Stability against breakup of charges (+3, −1, −1, −2) of masses (10, 1, 1, 1) in a plane

Four point charges move in a continuous plane, with H = Σ pᵢ²/2mᵢ + Σᵢ<ⱼ qᵢqⱼ/rᵢⱼ and ħ = 1. Particles 1 to 4 have charges +3, −1, −1, −2 and masses 10, 1, 1, 1. E is the bottom of the spectrum, at zero total momentum, with identical particles symmetric in space. Labels such as 12 name groups of particles. Is there a bound state, and by how much?

All bounds are rounded outwards (lower ones down, upper ones up), with T and the required −V rounded up. Percentages come from the printed numbers and, except the first trial function's, are rounded down.

By the HVZ theorem the continuum starts at the lowest breakup into two fragments. A trial energy proves binding only against lower bounds on those. A fragment with no attraction counts as 0, and a pair with attraction −g/r and ν = 1/mᵢ + 1/mⱼ has −2g²/ν. Triples are bounded below by a verified local energy (Barta) or by their pairs. Upper bounds come from Gaussians or from their own breakups. Rounded outwards:
12, 13: g = 3, ν = 1.1, energy [−16.364, −16.363]
14: g = 6, ν = 1.1, energy [−65.455, −65.454]
123: [−26.873, −26.815], at least 63% below its pair 12
124, 134: [−68.587, −68.330], at least 4.3% below its pair 14

The breakups, up to symmetry, are:
fragments | their charges | energy
124 + 3 | 0, −1 | [−68.587, −68.330]
14 + 23 | +1, −2 | [−65.455, −65.454]
123 + 4 | +1, −2 | [−26.873, −26.815]
12 + 34 | +2, −3 | [−16.364, −16.363]
234 + 1 | −4, +3 | 0
The lowest is 124 + 3.

A first trial function is exp(−Σ aᵢⱼrᵢⱼ²), with a₁₂ = a₁₃ = 0.61, a₁₄ = 47 and the rest zero. Its kinetic energy is Σaν ≈ (2 × 0.61 × 1.1 + 47 × 1.1) ≈ 53.0. Each ⟨1/r⟩ is √(2π/Ω), where Ω is the pair's resistance in a network of conductances aᵢⱼ: Ω₁₂ = Ω₁₃ = 1.639, Ω₁₄ = 0.02128, Ω₂₃ = 3.279, Ω₂₄ = Ω₃₄ = 1.661. The potential energy is −6 × 1.958 − 6 × 17.18 + 1.384 + 4 × 1.945 ≈ −105.7. The total, about −52.7, is 23% short of −68.587.

Sums of such Gaussians, symmetrized and with every aᵢⱼ locally optimized as a random search adds terms, under a growing cap on their widths, give in ball arithmetic the upper bounds U. Margins are relative, and rounded down.
Gaussians | U | margin below −68.587 | below −68.330 (no proof) | seconds
1 | −53.0 | −22.8% | −22.5% | 0.04
3 | −66.2 | −3.49% | −3.12% | 0.1
8 | −68.2 | −0.565% | −0.191% | 0.4
20 | −68.684 | 0.141% | 0.518% | 1.3
60 | −68.792 | 0.298% | 0.676% | 3.0
200 | −68.804 | 0.316% | 0.693% | 11

U first passes −68.587 with 20 Gaussians. The system is bound, by at least 0.217. A separate splitting of H into triples gives E ≥ −69.76, so the binding energy is at most 1.43.

In the last trial state (⟨1/r⟩ is rounded so as to raise the energy, and ⟨r⟩ is uncertified):
pairs | qᵢqⱼ | ⟨1/r⟩ | ⟨r⟩ | ⟨r⟩ of the pair alone
12, 13 | −3 | 4.1740 | 0.632 | 0.183
14 | −6 | 21.371 | 0.0946 | 0.0917
23 | +1 | 1.7228 | 1.01 | –
24, 34 | +2 | 3.4861 | 0.646 | –
Its potential energy is thus V ≤ −137.60, and its kinetic energy is found to be T ≤ 62.909/m₁ + 2.6141/m₂ + 2.6141/m₃ + 57.286/m₄. For other masses the same state, best dilated, gives E ≤ −V²/(4T). That proves binding if it's below each breakup whose fragments don't have opposite charges, since a 1/r tail binds any that do. For a fragment of three or more, lighter particles keep the lower bound, and ones f times as heavy at worst multiply it by f. For example:
change | T | E ≤ | those breakups ≥ | verdict
m₁ × 0.97 | 69.000 | −68.60 | −68.59 (124 + 3) | bound
m₁ × 1.03 | 68.622 | −68.97 | −70.65 (124 + 3) | undecided
m₂ × 0.97 | 68.886 | −68.71 | −68.59 (124 + 3) | bound
m₂ × 1.03 | 68.729 | −68.87 | −70.65 (124 + 3) | undecided
m₄ × 0.97 | 70.577 | −67.06 | −68.59 (124 + 3) | undecided
m₄ × 1.03 | 67.137 | −70.50 | −70.65 (124 + 3) | undecided
m₂ and m₃ × 0.97 | 68.967 | −68.63 | −68.59 (124 + 3) | bound
m₂ and m₃ × 1.03 | 68.653 | −68.94 | −70.65 (124 + 3) | undecided
At the original masses it's enough that −V ≥ 137.40 > √(4 × 68.806 × 68.587). The repulsions add up to at most 15.67 and can only raise thresholds, so they could all be 1.2% stronger.